A Delsarte–Yudin test of a cyclic code of length 15 and dimension 5 over GF(2) as a ground state of 1/r⁴ on S¹⁴

N = 32 classical particles lie on the unit sphere in ℝ¹⁵, and r is the chord between two. The energy E sums 1/r⁴ over all 496 pairs, and E₀ is its minimum. The candidate is the sequences of length 15 over GF(2) that obey the linear recurrence with characteristic polynomial z⁵ + z⁴ + z² + 1, with each symbol replaced by ±1 and the whole vector normalized.

Bounds are rounded outwards (lower ones down, upper ones up). Unlike other decimals, differences from a bound (also as percentages) use its printed value.

Words that differ in w places have the inner product 1 − (2/15)w. The code is linear, and listing it gives each word's partners as 15 at w = 7, 15 at w = 8, 1 at w = 15.

With t = x·y = 1 − r²/2, a pair has f(t) = 1/(2 − 2t)². The zonal polynomials of S¹⁴ are P₁ = t, P₂ = (15t² − 1)/14, P₃ = (17t³ − 3t)/14, P₄ = (323t⁴ − 102t² + 3)/224, … Decimals are calculated from unrounded values, and then rounded.
t | partners n | f | P₂ | P₃ | P₄
−1 | 1 | 1/16 | 1 | −1 | 1
−1/15 | 15 | 225/1024 | −1/15 | 47/3375 | 577/50625
1/15 | 15 | 225/784 | −1/15 | −47/3375 | 577/50625
So E/N = ½ Σ n f = 384511/100352. The candidate's structure factors S_k = 1 + Σ n P_k are S₁ = 0, S₂ = 0, S₃ = 0, S₄ = 7904/3375, so it's a 3-design. Any configuration's S_k are sums of squares, and for h = Σ c_k P_k,
2E/N = 32c₀ − h(1) + Σ n (f − h) + Σ_(k≥1) c_k S_k.
A bound needs h ≤ f and c₁, c₂, … ≥ 0.

Interpolating f at its own −1, −1/15, −1/15, 1/15, 1/15 gives Newton coefficients 1/16, 345/2048, 4275/16384, 0.405681, 0.569786, and h = 0.3071 + 0.678815 P₁ + 0.873678 P₂ + 0.834608 P₃ + 0.395145 P₄. It proves E₀/N ≥ 3.3689, and misses the candidate by (c₄S₄)/2 ≈ 0.463.

In an ideal 3-design, the 31 partners would have Σt = −1, Σt² = 17/15, Σt³ = −1. Gauss quadrature puts them at the roots of 120t² + 105t − 1, that is at −0.8844, 0.0094, with weights 1.45, 29.55. Let h touch f nearby. The divided differences of f at −6/7, −6/7, 0, 0 are
order 0: 49/676, 49/676, 1/4, 1/4
order 1: 343/4394, 35/169, 1/2
order 2: 1323/8788, 231/676
order 3: 490/2197
Newton's products expand as
t + 6/7 = 6/7 + P₁
(t + 6/7)² = 589/735 + (12/7) P₁ + (14/15) P₂
(t + 6/7)²t = 4/35 + (759/833) P₁ + (8/5) P₂ + (14/17) P₃
So h = 6273/21970 + (40289/74698) P₁ + (10927/21970) P₂ + (6860/37349) P₃. The slack f − h = (49/8788)(t + 6/7)²t²(53 − 40t)/(1 − t)² is nonnegative on [−1, 1). Hence E₀/N ≥ (32c₀ − h(1))/2 = (32 × 6273/21970 − 509/338)/2, and
3.8154 ≤ E₀/N ≤ 3.8317.

These bounds differ by 0.0163, which is 1.3% of the 1.21 saved over random positions. Of the slack, 8.2% comes from t = −1, 35.1% from t = −1/15 and 56.7% from t = 1/15. The best of 100 numerical descents has the candidate's energy, to 0.01% of the gap, so its optimality is left open here.

Lower degrees give 3.63 (degree 1, contacts at −0.032) and 3.802 (degree 2, contacts at −1, 0.004).